Casimir inequalities for the spin-½ Heisenberg branched chain

Each cell n ∈ ℤ has spins aₙ, bₙ and cₙ of length ½ (ħ = 1), and

H = Σₙ [aₙ·cₙ + cₙ·aₙ₊₁ + aₙ·bₙ].

Bound the ground-state energy per cell, e, in exact rationals by adding angular momenta.

Bounds and percentage ranges are rounded outwards (lower ends down, upper ends up), but a fraction's decimal after ≈ is rounded to the nearest. The gap and percentages come from the printed bounds.

Averaged over n, let x = ⟨aₙ·cₙ + cₙ·aₙ₊₁⟩/2 and y = ⟨aₙ·bₙ⟩, so that e = 2x + y. A block here is two groups of spins, with one coupling inside each and one between them. The pairs in a group of total length A add up to [A(A + 1) − Σs(s + 1)]/2, and groups of lengths A ≥ B have a scalar product in [−B(A + 1), AB]. A block's lowest level, averaged over its images under the lattice's symmetries, is a linear inequality on the means, and a linear program combines these.

Single bonds give x ≥ −3/4 and y ≥ −3/4, so e ≥ −3/2 − 3/4 = −9/4 = −2.25.

Blocks of three spins:
- c₁·(a₁ + a₂) ≥ −½×(1 + 1), so x ≥ −1/2 (the last optimum had −3/4).
- a₁·(b₁ + c₁) ≥ −½×(1 + 1), so x + y ≥ −1 (was −3/2).
Then e = x + (x + y) ≥ −1/2 − 1 = −3/2 = −1.5. An optimal point is x = −1/2, y = −1/2.

Blocks of four spins:
- a₂·(c₁ + b₂ + c₂) ≥ −½×(3/2 + 1), so 2x + y ≥ −5/4 (was −3/2).
Then e = (2x + y) ≥ −5/4 = −1.25. An optimal point is x = −1/4, y = −3/4. Such blocks of five or six gain nothing in x and y alone.

All two-group blocks of up to six among seven consecutive spins (ordered a₁, b₁, c₁, a₂, …), with 13 unknowns, stay at −5/4.

From above, take products of blocks in which two groups at full length are coupled to their least total spin. The projection theorem gives the moments, and a bond between blocks has their product. Periods of 1, 2 and 3 cells were searched.
- Single spins, repeated every cell: point a₁ up and b₁, c₁ down. Then x = −1/4 and y = −1/4, so e ≤ −3/4 = −0.75.
- Pairs: nothing lower was found.
- Up to five spins, repeated every cell: couple b₁ + c₁ (spin 1) with a₁ to total spin ½, pointing up, so that, for example, ⟨a₁·b₁⟩ = −1/2, ⟨bᶻ₁⟩ = 1/3 and ⟨aᶻ₁⟩ = −1/6. Then x = (−1/18 − 1/2)/2 = −5/18 and y = −1/2, so e ≤ −19/18 ≈ −1.0556.

Numerically, locally translation-invariant density matrices on 11 spins certify e ≥ −1.20015 (2 s for the best cluster tried), and a matrix-product state of bond dimension 32 certifies e ≤ −1.19947 (0.6 s). The gap between the rational bounds −5/4 and −19/18 is 0.1944, about 16% of |e| ≈ 1.19947. By the numerical bounds, the rational lower bound's own error is 25 to 26% of that gap.

The matrix-product state has x = −0.360 and y = −0.479 (uncertified).

With coupling J on the y bonds, e = 2x + Jy. The inequalities above give:

J | optimal x, y | e ≥
0 to 1 | −1/2, −1/4 | −1 − (1/4)J
1 to 4 | −1/4, −3/4 | −1/2 − (3/4)J